Two electrons in CH₄⁸⁺, with neighbouring nuclei 0.6 bohr apart

Nuclei of charges 1, 1, 6, 1 and 1 are fixed in that order on a line, 0.6 bohr apart. In atomic units and in the continuum, an electron has h = −∇²/2 − Σ Zₖ/rₖ. Bound the lowest level E of H = h₁ + h₂ + 1/r₁₂.

Final and intermediate bounds are rounded outwards (lower ones down, upper ones up). Gaps come from the printed bounds.

1. The united atom. Sharing the kinetic energy and the repulsion as 1/10, 1/10, 3/5, 1/10, 1/10 makes H an average of ions of charge 10. Their bare ground state has ⟨r₁₂⟩ = 7/32, so Bazley's projection gives E ≥ −100 + min(32/7, 75/2) = −668/7 ≥ −95.43.

2. The two lowest levels e₁ and e₂ of h. With K = (κ² − ∇²)/2, each 1/rₖ is K/κ on e^(−κrₖ) and at most K/(2κ) on its K-orthogonal complement (Coulomb Sturmians). In K's inner product their normalized overlap is S = (1 + κd)e^(−κd) at distance d. So h's nth level is at least −κ²/2 if Σ Zₖ + λₙ ≤ 2κ, where λₙ is the nth largest eigenvalue of SₖₗZₗ.
At κ = 8.01, S is at most 0.0475 (d = 0.6), 0.0008 (d = 1.2), 0.0001 (d = 1.8) and 0.0001 (d = 2.4), and λ₁ is at most the largest row sum with the weights 0.01, 0.057, 1, 0.057, 0.01:
nuclei 1 and 5: 1 + (0.057·0.0475 + 6·0.0008 + 0.057·0.0001 + 0.01·0.0001)/0.01 ≤ 1.752
nuclei 2 and 4: 1 + (6.01·0.0475 + 0.057·0.0008 + 0.01·0.0001)/0.057 ≤ 6.010
nucleus 3: 6 + 0.114·0.0475 + 0.02·0.0008 ≤ 6.006
As 10 + 6.010 ≤ 2·8.01, e₁ ≥ −8.01²/2 ≥ −32.09.
At κ = 5.59, S, rounded up by less than 0.001, is 0.153, 0.010, 0.001 and 0.001, and by interlacing λ₂ is at most the largest absolute row sum after removing nucleus 3:
nuclei 1 and 5: 1 + 0.153 + 0.001 + 0.001 = 1.155
nuclei 2 and 4: 1 + 0.153 + 0.010 + 0.001 = 1.164
As 10 + 1.164 ≤ 2·5.59, e₂ ≥ −15.63. Without repulsion, E ≥ −2·32.09 = −64.18.

3. Projecting on the unknown orbital. With Δ = e₂ − e₁, the dipole sum rule limits each coordinate's variance in h's ground state to 1/(2Δ), so ⟨r₁₂⟩ ≤ √(3/Δ) for two electrons in it. Bazley's bound 2e₁ + min(√(Δ/3), Δ) rises with both levels, so their lower bounds may stand in.
E ≥ −2·32.09 + min(√(16.46/3), 16.46) ≥ −61.84.

4. A trial state. Put both electrons in e^(−s) at nucleus 3, with s = 5.7r. Its kinetic energy is (1/2)·5.7², its self-repulsion is (5/8)·5.7, and its potential is 5.7·v(s), with v = 1/s − (1/s + 1)e^(−2s).
Charge 6 at the centre: v = 1.
Charge 2 at distance 0.6: s = 3.42 and v ≥ 0.29101.
Charge 2 at distance 1.2: s = 6.84 and v ≥ 0.14619.
So E ≤ 5.7² − 11.4·(6 + 2·0.29101 + 2·0.14619) + (5/8)·5.7 ≤ −42.31.

Result: −61.84 ≤ E ≤ −42.31. Relative to the trial state's total binding, 42.31, the gaps are 126% (united atom), 51.7% (no repulsion) and 46.2% (sum rule). A Gaussian basis gives e₁ ≈ −23.00 and e₂ ≈ −9.89 (uncertified), with which step 3 would give −43.91.

Second case. Nuclei of charges 1, 1, 6, 1 and 1 are fixed in that order on a line, 1.1 bohr apart.

1. The united atom. As in the last case.

2. The two lowest levels e₁ and e₂ of h.
At κ = 8.01, S is at most 0.0015 (d = 1.1), 0.0001 (d = 2.2), 0.0001 (d = 3.3) and 0.0001 (d = 4.4), and λ₁ is at most the largest row sum with the weights 0.01, 0.01, 1, 0.01, 0.01:
nuclei 1 and 5: 1 + (0.01·0.0015 + 6·0.0001 + 0.01·0.0001 + 0.01·0.0001)/0.01 ≤ 1.062
nuclei 2 and 4: 1 + (6.01·0.0015 + 0.01·0.0001 + 0.01·0.0001)/0.01 ≤ 1.902
nucleus 3: 6 + 0.02·0.0015 + 0.02·0.0001 ≤ 6.001
As 10 + 6.001 ≤ 2·8.01, e₁ ≥ −8.01²/2 ≥ −32.09.
At κ = 5.51, S, rounded up by less than 0.001, is 0.017, 0.001, 0.001 and 0.001, and by interlacing λ₂ is at most the largest absolute row sum after removing nucleus 3:
nuclei 1, 2, 4 and 5: 1 + 0.017 + 0.001 + 0.001 = 1.019
As 10 + 1.019 ≤ 2·5.51, e₂ ≥ −15.19. Without repulsion, E ≥ −2·32.09 = −64.18.

3. Projecting on the unknown orbital.
E ≥ −2·32.09 + min(√(16.9/3), 16.9) ≥ −61.81.

4. A trial state. Put both electrons in e^(−s) at nucleus 3, with s = 5.7r. Its kinetic energy is (1/2)·5.7², its self-repulsion is (5/8)·5.7, and its potential is 5.7·v(s), with v = 1/s − (1/s + 1)e^(−2s).
Charge 6 at the centre: v = 1.
Charge 2 at distance 1.1: s = 6.27 and v ≥ 0.15948.
Charge 2 at distance 2.2: s = 12.54 and v ≥ 0.079744.
So E ≤ 5.7² − 11.4·(6 + 2·0.15948 + 2·0.079744) + (5/8)·5.7 ≤ −37.80.

Result: −61.81 ≤ E ≤ −37.80. Relative to the trial state's total binding, 37.80, the gaps are 152% (united atom), 69.8% (no repulsion) and 63.5% (sum rule). A Gaussian basis gives e₁ ≈ −20.73 and e₂ ≈ −7.66 (uncertified), with which step 3 would give −39.37.

Third case. Nuclei of charges 1, 1, 6, 1 and 1 are fixed in that order on a line, 2 bohr apart.

1. The united atom. As in the last case.

2. The two lowest levels e₁ and e₂ of h.
At κ = 8.01, S is at most 0.0001 (d = 2), 0.0001 (d = 4), 0.0001 (d = 6) and 0.0001 (d = 8), and λ₁ is at most the largest row sum with the weights 0.01, 0.01, 1, 0.01, 0.01:
nuclei 1 and 5: 1 + (0.01·0.0001 + 6·0.0001 + 0.01·0.0001 + 0.01·0.0001)/0.01 ≤ 1.061
nuclei 2 and 4: 1 + (6.01·0.0001 + 0.01·0.0001 + 0.01·0.0001)/0.01 ≤ 1.061
nucleus 3: 6 + 0.02·0.0001 + 0.02·0.0001 ≤ 6.001
As 10 + 6.001 ≤ 2·8.01, e₁ ≥ −8.01²/2 ≥ −32.09.
At κ = 5.51, S, rounded up by less than 0.001, is 0.001, 0.001, 0.001 and 0.001, and by interlacing λ₂ is at most the largest absolute row sum after removing nucleus 3:
nuclei 1, 2, 4 and 5: 1 + 0.001 + 0.001 + 0.001 = 1.003
As 10 + 1.003 ≤ 2·5.51, e₂ ≥ −15.19. Without repulsion, E ≥ −2·32.09 = −64.18.

3. Projecting on the unknown orbital. As in the last case.

4. A trial state. Put both electrons in e^(−s) at nucleus 3, with s = 5.7r. Its kinetic energy is (1/2)·5.7², its self-repulsion is (5/8)·5.7, and its potential is 5.7·v(s), with v = 1/s − (1/s + 1)e^(−2s).
Charge 6 at the centre: v = 1.
Charge 2 at distance 2: s = 11.4 and v ≥ 0.087719.
Charge 2 at distance 4: s = 22.8 and v ≥ 0.043859.
So E ≤ 5.7² − 11.4·(6 + 2·0.087719 + 2·0.043859) + (5/8)·5.7 ≤ −35.34.

Result: −61.81 ≤ E ≤ −35.34. Relative to the trial state's total binding, 35.34, the gaps are 170% (united atom), 81.6% (no repulsion) and 74.9% (sum rule). A Gaussian basis gives e₁ ≈ −19.50 and e₂ ≈ −6.10 (uncertified), with which step 3 would give −36.89.